Is there a gap in a qubit chain with the moves 001 ↔ 100 and 011 ↔ 110?

Each site of an infinite chain has the states |0⟩, |1⟩, and H = Σhᵢ, where hᵢ acts on 3 consecutive sites as P₁ + P₂ + (1/2)P₃, with orthogonal projectors on
P₁: 3|001⟩ − 2|100⟩
P₂: 2|011⟩ − |110⟩
P₃: |111⟩
Bound Δ, the infimum of the positive spectrum over all finite defects and domain walls between zero-energy states.

All bounds are rounded outwards (lower ones down, upper ones up). The percentage width comes from the printed bounds, as does the percentage after “at least”, which is rounded down.

The moves conserve the count N(1). Up to period 3, the repeating patterns on which no term acts are 0 and 01.

Upper bounds. H maps a finite defect in such patterns only to other shapes and positions of it, and any positive level among these is at least Δ (z is the Bloch phase per step, tried at ±1). A search of hundreds of defects for low levels gave these examples:
- …0101 1 1010… only hops, in steps of 2. On it 10H = 15 − 4z − 4z⁻¹. At z = 1 this is 7/10.
- …000 1 000… only hops, in steps of 2. On it 13H = 13 − 6z − 6z⁻¹. At z = 1 this is 1/13.

On 4 sites, h₁+h₂ splits the strings on which it acts into connected classes:
0001 0100 (and 1 more with this spectrum): [[9,−6], [−6,4]]/13, eigenvalues 0, 1
0011 0110 1001 1100: [[97,−26,−30,0], [−26,65,0,−26], [−30,0,65,−30], [0,−26,−30,33]]/65, characteristic polynomial (x − 1)²(4225x² − 8450x + 49), eigenvalues (65 − 12√29)/65, 1 (×2), (65 + 12√29)/65
0111 1101: [[13,−4], [−4,2]]/10, characteristic polynomial 10x² − 15x + 1, eigenvalues (15 − √185)/20, (15 + √185)/20
1011 1110: [[8,−4], [−4,7]]/10, characteristic polynomial 10x² − 15x + 4, eigenvalues (15 − √65)/20, (15 + √65)/20
1111: 1

On 5 sites, h₁+h₂+h₃ has these classes:
00001 00100 10000 (and 1 more with this spectrum): [[9,−6,0], [−6,13,−6], [0,−6,4]]/13, eigenvalues 0, 7/13, 19/13
00010 01000: [[9,−6], [−6,4]]/13, eigenvalues 0, 1
00011 00110 01001 01100 10010 11000: [[97,−26,−30,0,0,0], [−26,110,0,−26,−30,0], [−30,0,65,−30,0,0], [0,−26,−30,85,0,−26], [0,−30,0,0,65,−30], [0,0,0,−26,−30,33]]/65, characteristic polynomial (13x − 7)(x − 1)(13x − 19)(4225x³ − 16900x² + 16273x − 98), eigenvalues 0.00606, 7/13, 1, 19/13, …
00111 01101 10011 10110 11001 11100: [[259,−52,−60,0,0,0], [−52,130,0,0,−52,0], [−60,0,234,−52,−60,0], [0,0,−52,130,0,−52], [0,−52,−60,0,156,−60], [0,0,0,−52,−60,131]]/130, eigenvalues 0.215, 0.732, 1.15, 1.44, …
01011 01110 11010: [[8,−4,0], [−4,15,−4], [0,−4,2]]/10, characteristic polynomial 50x³ − 125x² + 67x − 4, eigenvalues 0.0681, 0.664, 1.77
01111 11011 11110: [[9,−2,0], [−2,5,−2], [0,−2,6]]/5, eigenvalues 3/5, 7/5, 2
10111 11101: [[13,−4], [−4,7]]/10, eigenvalues 1/2, 3/2
11111: 3/2

A short certificate, checked exactly, is M = 0.15{h₁,h₂} + 0.45{h₂,h₃} + 0.4{h₃,h₄} + 0.43{h₁,h₃} + 0.57{h₂,h₄} + {h₁,h₄} + ΣᵢΣ_P aᵢ(P) g(P) Pᵢ ≥ 0, where h = Σg(P) P:
projector | g | a₁, a₂, a₃, a₄ | g − Σa
P₁ | 1 | 0.2, 0.25, 0.2, 0.28 | 0.07
P₂ | 1 | 0.25, 0.35, 0.18, 0.15 | 0.07
P₃ | 1/2 | 0.3, 0.4, 0, −0.27 | 0.07
The anticommutators have total weight 1 at each distance up to 3, as in H², and farther terms commute and have products ≥ 0. So the translates of M add up to at most H² − 0.07H, and Δ ≥ 0.07.

Lower bounds. Let εₘ be the least nonzero level of m consecutive terms with open ends. Terms more than 2 apart commute, so their products are ≥ 0, and ‖h‖ ≤ 1. Squaring the block and adding its translates, as Knabe did, then gives Δ ≥ (mεₘ − 2²)/(m − 2), which no length below makes positive. More flexibly, a semidefinite program makes Σᵢⱼhᵢhⱼ/(m − |i − j|) − γΣhᵢ/m + Y⊗1 − 1⊗Y ≥ 0 on the block, where Y acts on the excited states of m − 1 terms, within each class of strings that they connect. Over all translates Y cancels and only distant products are missing, so H² ≥ γH and Δ ≥ γ.
m | largest matrix | εₘ ≥ | in the class of | unknowns in Y | γ | seconds
3 | 6 | 0.00606 | 00011 | 19 | 0.0769230 | 0.06
4 | 9 | 0.00630 | 000011 | – | not run | 0.01
5 | 18 | 0.00624 | 0000011 | – | not run | 0.02
6 | 36 | 0.00614 | 00000011 | – | not run | 0.04
7 | 60 | 0.00608 | 000000011 | – | not run | 0.06
8 | 100 | 0.00600 | 0000000011 | – | not run | 0.09
9 | 200 | 0.00597 | 00000000011 | – | not run | 0.2

What mattered at m = 3. Each version of that inequality is limited by a worst block state (uncertified), whose products at distance 0, 1, … add up to about the best γ, in units of its energy. With Y = 0 it has 51, 8, 41% of its energy on successive terms, whereas Y forces equal shares.
version | % of its energy in the leading parts of h | products by distance | γ
Y = 0 | P₃: 47, P₁: 29, P₂: 24 | 0.763, −0.143, −1.161 | none
full | P₁: 100 | 1.0000, ≈0, −0.9231 | 0.0769230

So 0.0769230 ≤ Δ ≤ 1/13, a width of under 0.001% of the upper bound. The level ε₉ ≤ 0.00598, with 29, 48, 11, 8, 2, 2, <1, <1, ≈0% of its energy on successive terms, lies at least 92% below Δ: the ends put it inside the bulk gap.